Moment hierarchy for the spin-1/2 Heisenberg model on the J₁–J₂ face-centred cubic lattice, J = (1, 0.5)

Spins 1/2 sit on the infinite J₁–J₂ face-centred cubic lattice. Its 3D cell has one site (A), and A(1,0,0) is A shifted by (1,0,0) cells. Each cell's nine bonds form two symmetry classes:
class 1, J₁ = 1: A–A(1,0,0), A–A(0,1,0), A–A(0,0,1), A–A(1,−1,0), A–A(1,0,1), A–A(0,1,1) (first neighbours, making a connected net)
class 2, J₂ = 0.5: A–A(1,1,1), A–A(1,−1,1), A–A(1,−1,−1) (second neighbours, making separate nets)
H = Σ J Sᵢ·Sⱼ counts each bond once, with ħ = 1. Bound the ground-state energy per site, e.

Bounds and proved ranges are rounded outwards (lower ends down, upper ends up), and a tiny safety margin can shift even round values. Gaps and percentages come from the printed numbers.

Let c₁, c₂ be the means of ⟨S·S⟩ over each class. Then e = 6c₁ + 1.5 c₂. Adding angular momenta shows 8c₁ + 2c₂ ≥ −3/2 on a 5-site simplex (A, A(1,0,0), A(0,0,−1), A(1,−1,0), A(0,−1,−1)). Multiplying by 0.75 gives e ≥ −1.1250.

Any state bounds e from above. These repeat a unit along the given cell vectors, perhaps with commuting or disjoint gates on top, so that interval arithmetic can evaluate them on the infinite lattice.
optimized unit | repeated by | e ≤
two unentangled spins | (1,0,0) (0,1,2) (0,1,0) | −0.375 + 10⁻⁶
two spins with 18 commuting gates exp(−iθSᶻSᶻ), one a bond, in local axes | (1,0,0) (0,1,2) (0,1,0) | −0.5414
one 16-site cluster | (3,−1,1) (1,1,3) (0,2,0) | −0.5134
one 16-site cluster joined by four 4-site gates | (3,−1,1) (1,1,3) (0,2,0) | −0.5504

The matrix ⟨P†Q⟩ over any list of operators is positive semidefinite in every state. A ground state averaged over symmetries keeps its energy, so entries can be equated under translations and 48 point operations, and many vanish or coincide by spin symmetries and time reversal. Optimizing over the remaining entries, or moments, is a semidefinite program, whose dual certificate is verified in interval arithmetic. The list is centred on A, with 1 included, and reach is the sum of an operator's sites' distances from the centre, in bonds. For example, with A, A(1,0,0), A(1,1,1) as sites 0 to 2, the matrix's real part, summed over components, includes
P \ Q | S₀ | S₁ | S₂ | iS₀×S₁ | iS₀×S₂
S₀ | 3/4 | c₁ | c₂ | −c₁ | −c₂
S₁ | c₁ | 3/4 | c₁ | c₁ | 0
S₂ | c₂ | c₁ | 3/4 | 0 | c₂
iS₀×S₁ | −c₁ | c₁ | 0 | 3/8 − (1/2)c₁ | (1/2)c₁
iS₀×S₂ | −c₂ | 0 | c₂ | (1/2)c₁ | 3/8 − (1/2)c₂

rung | operators added (how many) | moments | e ≥ | relative gap to −0.5504 | uncertified c₁, c₂ | seconds
1 | Sᵢ to reach 1 (19) | 6 | −1.1251 | 104% | −0.14, −0.18 | <0.1
2 | Sᵢ·Sⱼ on bonds to reach 2 (78) | 52 | −0.9516 | 73% | −0.14, −0.06 | <0.1
3 | Sᵢ×Sⱼ on bonds to reach 2 (78) | 114 | −0.8579 | 56% | −0.12, −0.10 | <0.1
4 | rank-2 SᵢSⱼ on bonds to reach 2 (78) | 114 | −0.8579 | 56% | −0.12, −0.10 | 0.1
5 | products of spins two steps apart to reach 2 (477) | 724 | −0.7395 | 34% | −0.12, −0.03 | 2
6 | Sᵢ to reach 3 (231); Sᵢ·Sⱼ on bonds to reach 3 (264); rank-2 SᵢSⱼ on bonds to reach 3 (264) | 1878 | −0.7171 | 30% | −0.11, −0.04 | 15
Rank 2 is the symmetric traceless part of the tensor product, and pairs two steps apart get all three products.

Starting from rung 5's −0.7395, each group of operators is either dropped or extended by one shell, and the extensions' gains were used to choose rung 6:
operators | e ≥ if dropped | next reach (how many) | moments | e ≥ if extended
Sᵢ | −0.7395 | 2 (85) | 724 | −0.7379
Sᵢ·Sⱼ on bonds | −0.7408 | 3 (264) | 1112 | −0.7395
Sᵢ×Sⱼ on bonds | −0.7395 | 3 (264) | 1471 | −0.7395
rank-2 SᵢSⱼ on bonds | −0.7413 | 3 (264) | 1845 | −0.7395
products of spins two steps apart | −0.8579 | not run | – | –
Dropping products of spins two steps apart costs most, 0.1184 or 63% of that rung's gap. Of the extensions that were run, that of Sᵢ gains most, 0.0016 or 0.85% of that rung's gap. Adding Sᵢ·Sⱼ on bonds gained 0.1735 at first, but only 0.0013 of that is lost by dropping them now.

Rung 6 raises the −1.1250 worked out above to −0.7171, with a separate certificate that isn't printed. So −0.7171 ≤ e ≤ −0.5504, which is 0.1754 to 0.3421 below the unentangled state's −0.375. Minimizing and maximizing a mean under rung 5 and e ≤ −0.5504 bounds it too.
symmetry-averaged mean | rung 6, uncertified | best trial state | proved range
c₁ | −0.108 | −0.078 | −0.139 to −0.013
c₂ | −0.044 | −0.055 | −0.314 to 0.169
S·S on A–A(1,1,0) (2 steps) | 0.060 | not run | −0.035 to 0.112
S·S on A–A(2,0,0) (2 steps) | 0.003 | not run | −0.150 to 0.242
S·S on A–A(1,1,−1) (3 steps) | −0.078 | not run | ≥ −0.429
S·S on A–A(2,1,0) (3 steps) | −0.027 | not run | −0.181 to 0.168

At other values of J₂, rung 5 and a state with commuting gates, its repeating unit and angles chosen afresh for each row, give these bounds, beside the rung's uncertified means:
J₂ | e ≥ | e ≤ | relative gap | c₁ | c₂ | S·S on A–A(1,1,0)
−0.1 | −0.8649 | −0.7409 | 17% | −0.14 | 0.12 | 0.06
0.1 | −0.8020 | −0.6577 | 22% | −0.14 | 0.09 | 0.08
0.3 | −0.7540 | −0.6083 | 24% | −0.13 | 0.06 | 0.08
0.7 | −0.8213 | −0.6831 | 20% | −0.06 | −0.21 | 0.04
0.9 | −0.9700 | −0.8445 | 15% | −0.04 | −0.27 | 0.03
1.3 | −1.3158 | −1.1834 | 11% | −0.02 | −0.30 | 0.02